Ground-state phase diagram of the Ising model on the lattice of coupled ladders

The infinite lattice of coupled ladders has sites (0,0), (3,0), repeated with periods (0,3) and (7,0), with metric R² = x² + y². Each site has a spin σ = ±1, and H = Σ J σᵢσⱼ + Σ Y σᵢσⱼσₖσₗ, counting each pair once, with couplings labelled by symmetry class. Y acts on every image of the square (0,0), (3,0), (0,3), (3,3) (1/2 per site).

class | R² | example | pairs per site
1 | 9 | (0,0) to (0,3) | 1
1′ | 9 | (0,0) to (3,0) | 1/2
2 | 16 | (−4,0) to (0,0) | 1/2

Bound the ground-state energy per site, E₀, for all real J₁, J₁′, J₂ and Y.

With spatial averages C = ⟨σᵢσⱼ⟩ and U = ⟨σᵢσⱼσₖσₗ⟩, the energy per site is E = J₁C₁ + (1/2)J₁′C₁′ + (1/2)J₂C₂ + (1/2)YU. An inequality that holds in every state of a small cluster can be averaged over all the cluster's symmetry images. That makes it a linear constraint on these moments in any configuration, periodic or not. Below, a, b, c, … are the values on a cluster's sites, in order, and brackets give the classes of their pairs.

On the square a (0,0), b (3,0), c (0,3), d (3,3), add these lines, whose means follow the arrows:
  −(ac + bd) → −2C₁
  abcd → U
Over 2⁴ states the least sum is −1, so L₁ = 1 − 2C₁ + U ≥ 0.
On the sites of L₁, add:
  −(ab + cd) → −2C₁′
  abcd → U
Over 2⁴ states the least sum is −1, so L₂ = 1 − 2C₁′ + U ≥ 0.
On the sites of L₁, add:
  ab + cd → 2C₁′
  abcd → U
Over 2⁴ states the least sum is −1, so L₃ = 1 + 2C₁′ + U ≥ 0.
On the sites of L₁, add:
  ac + bd → 2C₁
  abcd → U
Over 2⁴ states the least sum is −1, so L₄ = 1 + 2C₁ + U ≥ 0.

These, with the obvious 1 + C₂ ≥ 0, 1 − C₂ ≥ 0 and 1 − U ≥ 0, enclose a polytope with 10 vertices. As E is linear, its least value at a vertex bounds E₀ from below.

vertex | k with Lₖ = 0 | C₁ | C₁′ | C₂ | U | E
I | 1, 2 | 1 | 1 | 1 | 1 | (2J₁ + J₁′ + J₂ + Y)/2
II | 1, 3 | 1 | −1 | −1 | 1 | (2J₁ − J₁′ − J₂ + Y)/2
III | 1, 2 | 1 | 1 | −1 | 1 | (2J₁ + J₁′ − J₂ + Y)/2
IV | 1, 3 | 1 | −1 | 1 | 1 | (2J₁ − J₁′ + J₂ + Y)/2
V | 2, 4 | −1 | 1 | 1 | 1 | (J₁′ + J₂ + Y − 2J₁)/2
VI | 2, 4 | −1 | 1 | −1 | 1 | (J₁′ + Y − 2J₁ − J₂)/2
VII | 3, 4 | −1 | −1 | 1 | 1 | (J₂ + Y − 2J₁ − J₁′)/2
VIII | 3, 4 | −1 | −1 | −1 | 1 | (Y − 2J₁ − J₁′ − J₂)/2
IX | 1, 2, 3, 4 | 0 | 0 | 1 | −1 | (J₂ − Y)/2
X | 1, 2, 3, 4 | 0 | 0 | −1 | −1 | (−J₂ − Y)/2

Periodic structures realize these:
I: σ = +1 everywhere.
II: σ = −1 only where x ≡ 3 mod 7 (2-site cell).
III: σ = −1 only where x ≡ 0, 3 mod 14 (4-site cell).
IV: σ = −1 only where x ≡ 0 mod 2 (4-site cell).
V: σ = −1 only where y ≡ 0 mod 2 (4-site cell).
VI: σ = −1 only where x + 7y ≡ 0, 3 mod 14 (4-site cell).
VII: σ = −1 only where x + y ≡ 0 mod 2 (4-site cell).
VIII: σ = −1 only where 2x + 7y ≡ 0, 13 mod 14 (4-site cell).
IX: σ = −1 only where 2x + y ≡ 0 mod 4 (8-site cell).
X: σ = −1 only where 2x + 7y ≡ 0, 6, 7, 21 mod 28 (8-site cell).

As all 10 are realized, the bound is always exact. A realized vertex is a ground state wherever no adjacent vertex (in brackets) is lower, for example:
VIII: J₁ ≥ 0 (II), J₁′ ≥ 0 (VI), J₂ ≥ 0 (VII), 2J₁ + J₁′ ≥ 2Y (X).
IX: 2J₁ + J₁′ + 2Y ≥ 0 (I), 2J₁ + 2Y ≥ J₁′ (IV), J₁′ + 2Y ≥ 2J₁ (V), 2Y ≥ 2J₁ + J₁′ (VII), J₂ ≤ 0 (X).
X: 2J₁ + 2Y ≥ J₁′ (II), 2J₁ + J₁′ + 2Y ≥ 0 (III), J₁′ + 2Y ≥ 2J₁ (VI), 2Y ≥ 2J₁ + J₁′ (VIII), J₂ ≥ 0 (IX).

The last table starts from the box in which each moment has its own range, and admits the Lₖ by cluster size. It counts the region's vertices and those that a structure realizes. The searches whose results were kept took 0.3 s.

inequalities | vertices | realized | relative volume
none | 16 | 8 | 3.00
up to 4 sites | 10 | 10 | 1.00